Ground-state energy of a 3:1:1 mixture of point ions with Z = 3, 8 and 20 in 3 dimensions

Classical point ions of the species P, Q and R, with charges Z = 3, 8 and 20, fill space in the proportions 3:1:1. The pair energy is Z_i Z_j/r. A rigid background of charge density −1 neutralizes them, so a formula unit takes the volume 37. Bound E₀, the infimum of the energy per formula unit P₃QR over all periodic arrangements, with any cell.

Bounds are rounded outwards (lower ones down, upper ones up). Gaps and other differences come from the printed bounds.

Spread each charge over a ball of radius a. That can only lower the repulsions, and the smeared system's field energy is nonnegative. Undoing the self-energy and the change in the background's attraction leaves −3Z²/(5a) − 2πZa²/5 per particle (Onsager, Lieb and Narnhofer). With one radius for all, the best volume is ΣZ²/ΣZ = 491/37, so a = 1.469 and E₀ ≥ −300.9 (bounds use the unrounded a). It's better to let each cover just the background that it neutralizes, which gives −0.9Z²/a:
species | a | bound per particle | number
P | 0.89470 | −9.05332 | 3
Q | 1.2407 | −46.42537 | 1
R | 1.6839 | −213.79065 | 1
The sum is E₀ ≥ −287.376.

Neutral crystals can coexist as thick slabs, and their energies add. The table gives Ewald energies per particle. It has the pure crystals and the best compounds tried (overall or for this composition), whose free parameters are tuned within a range.
formula | structure type | if unmixed | change | value, at most
P | bcc | – | – | −9.01236
Q | bcc | – | – | −46.21538
R | bcc | – | – | −212.82366
PR | rock salt | −110.91801 | −0.17 | −111.08870
PR | NiAs (c/a = 1.64) | −110.91801 | −0.16 | −111.07406
P₂R | AlB₂ (c/a = 1) | −76.94946 | −0.22 | −77.17415
Q₂R | MgCu₂ | −101.75147 | −0.023 | −101.77459
P₃QR | cubic perovskite | −57.21522 | 0.055 | −57.16038
P₁₃R | NaZn₁₃ | −23.57031 | −0.031 | −23.60100
The lowest combination with the right composition is P + Q + P₂R, with E ≤ −286.750. Here P₂R is P6/mmm with a = 3.110 and c/a = 0.998, R at (0, 0, 0), P at (1/3, 2/3, 1/2). This state is 0.626 above the better smearing bound. Overlaps account (from unrounded values) for 2.1% (P–P), 6.6% (P–R), 10.8% (Q–Q) and 8.1% (R–R), and field energy for the rest.

More generally, replace each pair energy by a smooth h_ij(r) that is no larger. If the matrix of Fourier transforms ĥ_ij(k) is positive semidefinite, the sum of h over all pairs and self-pairs is a sum of squares over k, so keeping k = 0 alone gives E₀ ≥ [Σ n_i n_j ∫(h_ij − v_ij)/37 − Σ n_i h_ii(0)]/2, where n = 3, 1, 1 and v_ij is the true pair energy. A semidefinite program takes h_ij as a Gaussian-smoothed pair energy plus a polynomial in r² times a Gaussian, and interval arithmetic verifies it. Its dual is the relaxed optimum, a set of neighbour shells (uncertified, and counted only above 0.02 neighbours) that no crystal need have. The uniform balls aren't among these functions, which is why a low degree can do worse. The table has the nearest shell of the pairs with R. Gaps are relative to the size of the upper bound.
method | R around P | R around Q | R around R | lower bound | gap | seconds (per Gaussian width)
one radius | – | – | – | −300.9 | 4.9% | –
own radii | – | – | – | −287.376 | 0.22% | –
degree 3 | 0.3 at 2.52 | 2.32 at 2.93 | 35.7 at 3.50 | −289.37 | 0.91% | 1.2
degree 7 | 3.41 at 2.39 | 1.31 at 2.75 | 9.49 at 3.17 | −287.197 | 0.16% | 1.9
degree 15 | 4.06 at 2.39 | 4.85 at 2.72 | 5.25 at 3.15 | −287.035 | 0.099% | 3.8
degree 25 | 4.05 at 2.39 | 5.58 at 2.72 | 4.69 at 3.15 | −287.028 | 0.097% | 6.8
So −287.028 ≤ E₀ ≤ −286.750. For comparison, P has 8 P around P at 1.57; Q has 8 Q around Q at 2.18; P₂R has 3 P around P at 1.80, 6 R around P at 2.37 and 8 R around R at 3.10–3.11.

Do the species mix? For one species with Z = 1 at density 1, the same method proves an energy ε of at least −1.448107 per particle. By scaling, a fully separated state, whatever its crystals, has E ≥ Σ n Z^(5/3) ε ≥ −286.844, and the pure crystals above give E ≤ −286.076. No trial state here is below −286.844, so the bounds only show that mixing saves at most 0.952 per formula unit.